Gap at charge neutrality of a Dirac cone in a rectangular superlattice with plane group p2mg

In the infinite plane, H = σ·p + U + mσz with p = −i∇ and

U = 0.05 C₂
m = 0.3 + 0.1 C₁
C₁ = cos y
C₂ = sin x sin y

The coordinates are the phases of the reciprocal basis vectors b₁ and b₂, the second anticlockwise of the first, and energies are in units of ħ|b₁| times the cone's velocity. Reciprocal vectors G = (h, j) have integer entries, and |G|² = h² + 0.5j². Number the bands in order as …, −1, 1, …, continuing from the bare cones. Bound Δ = min E₁(k) − max E₋₁(k).

Bounds, including those on ‖W‖ and |k| below, are rounded outwards (lower ones down, upper ones up). Percentages and bounds on Δ come from the printed numbers.

Subdivision bounds the two entries of W = U + mσz: 0.18 ≤ 0.3 + 0.1 C₁ + 0.05 C₂ ≤ 0.42 and −0.42 ≤ −0.3 − 0.1 C₁ + 0.05 C₂ ≤ −0.18. So ‖W‖ ≤ 0.42.

H has no lowest level, so a truncated matrix A gives no bound by itself. In the window |E| < 0.75, and for |k| ≤ 0.613, an omitted wave keeps a margin d = |G| − 0.613 − 0.42 − 0.75. If every d is positive, the omitted block of H − E has an inverse between ±1/d, even while W is being switched on. So by the Schur complement, with N states kept, bands −1 and 1 lie between levels N/2 and N/2 + 1 of A − R and the same levels of A + R, where R = Σ W|p⟩⟨p|W/d over the omitted states. A bound counts only if it falls inside the window. Where a coarse search puts the edges:

states | least d | E₋₁ at Γ, in A | certified | E₁ at Γ, in A | certified
22 | (√3 − 0.613) − 1.17 ≈ −0.05 | −0.2939 | no bound | 0.2939 | no bound
46 | (√5.5 − 0.613) − 1.17 ≈ 0.56 | −0.29388 | [−0.29388, −0.29387] | 0.29388 | [0.29387, 0.29388]

The lattice's symmetries, with the spin turned to match and time reversed for each reflection, leave 1/4 of the zone, a quadrilateral with corners Γ = (0, 0), Y = (0, 1/2), X = (1/2, 0) and S = (1/2, 1/2).

k | bare cones | E₋₁ | E₁
Γ | 0, 0 | [−0.294, −0.293] | [0.293, 0.294]
Y | −0.35, 0.35 | [−0.414, −0.413] | [0.413, 0.414]
X | −0.50, 0.50 | [−0.580, −0.579] | [0.579, 0.580]
S | −0.61, 0.61 | [−0.649, −0.648] | [0.648, 0.649]

A is affine in k. On a triangle, the top Ritz value of A + R in the centre's states up to band −1 is convex, and so greatest at a corner. Six triangles give E₋₁ ≤ −0.251:

corners | top Ritz value there
Γ, (0, 1/4), (1/4, 1/4) | −0.264, −0.323, −0.387
Γ, (1/4, 0), (1/4, 1/4) | −0.251, −0.373, −0.400
(0, 1/4), Y, (1/4, 1/4) | −0.327, −0.397, −0.382
(1/4, 0), X, (1/4, 1/4) | −0.378, −0.564, −0.399
(1/4, 1/4), Y, S | −0.410, −0.351, −0.609
(1/4, 1/4), X, S | −0.407, −0.546, −0.626

For E₁, add to A − R a large multiple of the projector on the centre's states up to band −1. By its rank, the least eigenvalue is still at most the level that bounds E₁. That is concave, and so least at a corner. Six triangles give E₁ ≥ 0.251:

corners | least eigenvalue there
Γ, (0, 1/4), (1/4, 1/4) | 0.263, 0.323, 0.386
Γ, (1/4, 0), (1/4, 1/4) | 0.251, 0.373, 0.400
(0, 1/4), Y, (1/4, 1/4) | 0.327, 0.397, 0.382
(1/4, 0), X, (1/4, 1/4) | 0.378, 0.563, 0.399
(1/4, 1/4), Y, S | 0.410, 0.350, 0.608
(1/4, 1/4), X, S | 0.407, 0.545, 0.626

Conversely, E₋₁ ≥ −0.29388 at Γ and E₁ ≤ 0.29388 there too, so Δ ≤ 0.58776. The slack is the distance to that, as a share of its size. Now bisect the worst cell repeatedly, each half keeping its parent's bound if that is better.

triangles | max E₋₁ ≤ | min E₁ ≥ | Δ ≥ | slack | time
6 + 6 | −0.251 | 0.251 | 0.502 | 15% | 57 ms
24 + 24 | −0.29377 | 0.29376 | 0.58753 | 0.039% | 0.3 s

So 0.58753 ≤ Δ ≤ 0.58776. Discarding the cells whose bounds rule them out puts the maximum within 0.016 of Γ and the minimum within 0.016 of Γ, up to symmetry.